An electron in a fourfold-symmetric island with 9 facets

In nm, the crystal is cut out by z ≥ 0, x + y ≤ 8 and x + z ≤ 7, with their images under x → −x, y → −y and x ↔ y. Bound the lowest eigenvalue λ of the continuum −∇² with hard walls, and the confinement energy 38.1λ/m meV for an effective mass of m = 0.1 electron masses.

Bounds are rounded outwards (lower ones down, upper ones up). Gaps, percentages and energies in meV come from the printed bounds.

facet | copies | corners | area | distance from (0, 0, 3) | copies×area/distance
z = 0 | 1 | (−7, −1, 0), (−1, −7, 0), (1, −7, 0), (7, −1, 0), (7, 1, 0), (1, 7, 0), (−1, 7, 0), (−7, 1, 0) | 124 | 3 | 124/3
x + y = 8 | 4 | (7, 1, 0), (1, 7, 0), (4, 4, 3) | 9√2 | 4√2 | 9
x + z = 7 | 4 | (7, −1, 0), (7, 1, 0), (4, 4, 3), (0, 0, 7), (4, −4, 3) | 31√2 | 2√2 | 62

The volume is 124 + 96 + 496/3 = 1156/3, and a ball of that volume has a lower level (Faber–Krahn), so λ ≥ 0.4843. A trial state that is constant on scaled copies of the surface gives λ ≤ π²Σ(area/distance)/(3×volume) ≈ π²×112.33/(3×385.33), at most 0.9591.

The section at height z has the area S = 124 − 8z − 4z² for 0 ≤ z ≤ 3 and 196 − 56z + 4z² for 3 ≤ z ≤ 7. By Faber–Krahn in the plane it costs at least V = (2.4048255…)²π/S, so the lowest level of −f″ + Vf is a lower bound. With each slab's least V, integrate −f″ + Vf = 0.569f downwards from f(7) = 0:

down to z | largest S | V ≥ | −f′/f
6.8 | 0.1600 | 113 | 10.9
6.4 | 1.440 | 12.6 | 3.70
6 | 4.000 | 4.54 | 2.25
5.6 | 7.840 | 2.31 | 1.58
5.2 | 12.96 | 1.40 | 1.18
4.8 | 19.36 | 0.938 | 0.907
4.4 | 27.04 | 0.671 | 0.696
4 | 36.00 | 0.504 | 0.524
3.6 | 46.24 | 0.392 | 0.373
3.2 | 57.76 | 0.314 | 0.234
2.8 | 70.24 | 0.258 | 0.099
2.4 | 81.76 | 0.222 | −0.041
2 | 92.00 | 0.197 | −0.196
1.6 | 101.0 | 0.179 | −0.387
1.2 | 108.6 | 0.167 | −0.654
0.8 | 115.0 | 0.157 | −1.12
0.4 | 120.2 | 0.151 | −2.40
0 | 124.0 | 0.146 | −136

With no node, λ ≥ 0.569. Among states even under x → −x and y → −y, Liu's Crouzeix–Raviart bound (11832 faces) puts the first two levels above 0.630 and 1.24. Given the second, Lehmann–Goerisch turns each Ritz upper bound into a lower one, here with polynomials on 72 tetrahedra:

degree | functions | lower | upper | gap/upper | time
2 | 78 | 0.664 | 0.731 | 9.2% | 20 ms
3 | 282 | 0.6989 | 0.7012 | 0.33% | 50 ms
4 | 692 | 0.70010 | 0.70026 | 0.023% | 0.1 s
6 | 2418 | 0.700186 | 0.700199 | 0.0019% | 0.6 s

With 0.700186 ≤ λ ≤ 0.700199, the energy is 266.770 to 266.776 meV, of which Faber–Krahn proves 69% and the slices 81%. The lowest level that is odd under x → −x lies in [1.15887, 1.15971], by the same method, so it is 174.75 to 175.08 meV higher.